Ground-state bootstrap of a Kerr oscillator and one linear mode with one- and three-photon driving

Bosonic modes a and b have, with no cut-off on the number of quanta,
  H = a†²a² − 0.5(a†³ + a³) + 4b†b − (b† + b) + 2(a†b† + ab).
Bound its lowest eigenvalue E₀ on both sides.

Bounds, including derived ones, are rounded outwards (lower ones down, upper ones up). Widths and growth factors come from the printed numbers, and keep two significant digits.

Means are taken in a ground state, averaged over complex conjugation, so they are real. The equations of motion are
  [a, H] = 2a†a² − 1.5a†² + 2b†
  [b, H] = 2a† + 4b − 1
Stationarity, ⟨[O, H]⟩ = 0, gives
  O = a: 2⟨a†a²⟩ − 1.5⟨a²⟩ + 2⟨b⟩ = 0
  O = b: 2⟨a⟩ + 4⟨b⟩ − 1 = 0
  O = a²: 4⟨a†a³⟩ − 3⟨a†a²⟩ + 2⟨a²⟩ + 4⟨b†a⟩ − 3⟨a⟩ = 0
  O = a†b: −2⟨a†b†a²⟩ + 1.5⟨a²b⟩ + 2⟨a²⟩ + 4⟨b†a⟩ − 2⟨b²⟩ − ⟨a⟩ = 0
  O = ab: 2⟨a†a²b⟩ − 1.5⟨b†a²⟩ + 2⟨a†a⟩ + 4⟨ab⟩ + 2⟨b†b⟩ − ⟨a⟩ + 2 = 0
No operator lowers the ground energy, so ⟨O†[H, O]⟩ ≥ 0:
  O = a: −2⟨a†²a²⟩ + 1.5⟨a³⟩ − 2⟨ab⟩ ≥ 0
  O = a†: 2⟨a†²a²⟩ − 1.5⟨a³⟩ + 4⟨a†a⟩ + 2⟨ab⟩ ≥ 0
  O = b: −2⟨ab⟩ − 4⟨b†b⟩ + ⟨b⟩ ≥ 0
  O = b†: 2⟨ab⟩ + 4⟨b†b⟩ − ⟨b⟩ + 4 ≥ 0
  O = a†a: 4.5⟨a³⟩ − 2⟨ab⟩ ≥ 0
  O = a†b: 2⟨a†²b†a²b⟩ − 1.5⟨b†a³b⟩ − 2⟨a†a²b⟩ + 2⟨b†ab²⟩ + ⟨a†ab⟩ − 4⟨ab⟩ − 4⟨b†b⟩ + ⟨b⟩ ≥ 0

For a short certificate, H equals −4.2 + v†Gv, where the positive pivots of G's Gaussian elimination show that it is a sum of squares:
  v = (a², b, a†a, b†, a, a†, 1), G = [0.608, 0, 0, 0, 0.193, −0.5, 0.145; 0, 3.84, 0.237, 0, −0.018, 1.82, −1.55; 0, 0.237, 0.392, −0.237, −0.278, 0.085, −0.972; 0, 0, −0.237, 0.16, 0.18, 0.018, 0.55; 0.193, −0.018, −0.278, 0.18, 0.272, −0.145, 0.702; −0.5, 1.82, 0.085, 0.018, −0.145, 1.28, −0.787; 0.145, −1.55, −0.972, 0.55, 0.702, −0.787, 2.76], pivots ≈ 0.61, 3.8, 0.38, 0.011, 0.0041, 0.0034, 0.056
So E₀ ≥ −4.2.

By themselves, squares O†O with O above weight 2 add nothing, since their leading terms can't cancel. They count in the rows that impose both ⟨O†O⟩ ≥ 0 and ⟨O†[H, O]⟩ ≥ 0. The weights are 1 for a and 2 for b. The table has the least and greatest ⟨H⟩ that the constraints allow, for all O up to a weight, from exactly checked semidefinite duals. The width between them is relative to 0.994, the best upper bound's gain over the best coherent state, whose energy is about −1.983.

constraints | free moments | lower | upper | width | seconds
squares only | 16 | −3.909 | none | — | 0.02
both, weight 2 | 14 | −3.909 | −1.182 | 2.7 | 0.05
both, weight 3 | 33 | −3.066 | −1.487 | 1.6 | 0.1
both, weight 4 | 60 | −2.9784 | −2.805 | 0.17 | 0.5
both, weight 5 | 102 | −2.9767025 | −2.97570 | 0.0010 | 3
both, weight 6 | 154 | −2.976694114 | −2.97669389 | 2.3×10⁻⁷ | 21

A trial state with 30 oscillator states a mode gives E₀ ≤ −2.976694105. With constraints left out at weight 5, each bound's distance from the opposite end of the best interval, [−2.976694114, −2.976694105], grows by the factor in brackets:

restriction | lower | upper
O above weight 2 only annihilates | −3.132 (×18000) | −1.368 (×1600)
O above weight 2 has at most one creation operator | −2.9798 (×370) | −2.634 (×340)
no O above weight 2 mixes modes | −3.006 (×3500) | −1.847 (×1100)
⟨O†[H, O]⟩ ≥ 0 only to weight 4, stationarity kept | −2.97681 (×14) | −2.959 (×18)
⟨O†O⟩ only to weight 4 | −2.976745 (×6.1) | −2.9679 (×8.8)

With ⟨H⟩ at most the trial state's energy, the constraints bound other means, beside uncertified values.

mean of | certified at weight 5 | an optimum with squares only
a†a | [1.44361, 1.44367] | 2.11
b†b | [0.62775, 0.62778] | 0.87
a†²a² | [1.87570, 1.87579] | 2.58
a† + a | [−1.51818, −1.51808] | −0.76
a†² + a² | [−0.62913, −0.62907] | −0.44
a†b + b†a | [−0.22716, −0.22710] | −0.045
a†b† + ab | [−2.23220, −2.23216] | −3.17
a†b†ab | [1.34931, 1.34935] | not fixed

The best coherent state, rounded to a = −0.7 − i and b = 0.6 − 0.5i, gives E₀ ≤ −1.976. The ratio ⟨a†²a²⟩/⟨a†a⟩² is in [0.8999, 0.9001], so the number distribution is narrower than Poisson's. The variance of a + a† is in [0.9532, 0.9538], below the vacuum's 1. The covariance of a†a and b†b is positive, in [0.44300, 0.44313].